Stability against breakup of charges (−2, +2, +1, −1) of masses (3, 1.5, 1, 1)

Four point charges move in continuous three-dimensional space, with H = Σ pᵢ²/2mᵢ + Σᵢ<ⱼ qᵢqⱼ/rᵢⱼ and ħ = 1. Particles 1 to 4 have charges −2, +2, +1, −1 and masses 3, 1.5, 1, 1. E is the bottom of the spectrum, at zero total momentum. Labels such as 12 name groups of particles. Is there a bound state, and by how much?

All bounds are rounded outwards (lower ones down, upper ones up). Percentages come from the printed numbers and, except the first trial function's, are rounded down.

By the HVZ theorem the continuum starts at the lowest breakup into two fragments. A trial energy proves binding only against lower bounds on those. A fragment with no attraction counts as 0, and a pair with attraction −g/r and ν = 1/mᵢ + 1/mⱼ has −g²/(2ν). Triples are bounded below by a verified local energy (Barta) or by their pairs. Upper bounds come from Gaussians or from their own breakups. Rounded outwards:
12: g = 4, ν = 1, energy −8
13: g = 2, ν = 4/3, energy −1.5
24: g = 2, ν = 5/3, energy −1.2
34: g = 1, ν = 2, energy −0.25
123: [−8.012560, −8.000000], not shown to be below its pair 12
124: [−8.012160, −8.000000], not shown to be below its pair 12
134: [−1.502400, −1.500000], not shown to be below its pair 13
234: [−1.201580, −1.200000], not shown to be below its pair 24

The breakups are:
fragments | their charges | energy
12 + 34 | 0, 0 | −8.25
124 + 3 | −1, +1 | [−8.012160, −8.000000]
123 + 4 | +1, −1 | [−8.012560, −8.000000]
13 + 24 | −1, +1 | −2.7
134 + 2 | −2, +2 | [−1.502400, −1.500000]
234 + 1 | +2, −2 | [−1.201580, −1.200000]
14 + 23 | −3, +3 | 0
The lowest is 12 + 34.

A first trial function is exp(−Σ aᵢⱼrᵢⱼ²), with a₁₂ = 4.5, a₁₃ = 0.0043, a₂₄ = 0.0027, a₃₄ = 0.069 and the rest zero. Its kinetic energy is (3/2)Σaν ≈ (3/2)(4.5 × 1 + 0.0043 × 4/3 + 0.0027 × 5/3 + 0.069 × 2) ≈ 6.97. Each ⟨1/r⟩ is √(8/(πΩ)), where Ω is the pair's resistance in a network of conductances aᵢⱼ: Ω₁₂ = 0.2221, Ω₁₃ = 145.0, Ω₁₄ = 148.2, Ω₂₃ = 145.0, Ω₂₄ = 148.3, Ω₃₄ = 14.15. The potential energy is −4 × 3.386 − 2 × 0.1325 + 2 × 0.1311 + 2 × 0.1325 − 2 × 0.1310 − 0.4242 ≈ −13.97. The total, about −7.00, is 15% short of −8.250000.

Sums of such Gaussians, with every aᵢⱼ locally optimized as a random search adds terms, under a growing cap on their widths, give in ball arithmetic the upper bounds U. Margins are relative, and rounded down.
Gaussians | U | margin below −8.250000 | seconds
1 | −7.0015 | −15.2% | 0.05
3 | −8.1628 | −1.06% | 0.2
8 | −8.2367 | −0.162% | 0.5
20 | −8.249326 | −0.00817% | 1.1
60 | −8.249906 | −0.00114% | 2.1
200 | −8.249968 | −3.88×10⁻⁴% | 9.1

The best U stays 3.2×10⁻⁵ above the fragments' upper bound, with ⟨r₂₃⟩ = 160 in the last trial state. So no binding is found, though these bounds don't exclude it. A separate splitting of H into triples gives E ≥ −8.277, so the binding energy is at most 0.0270.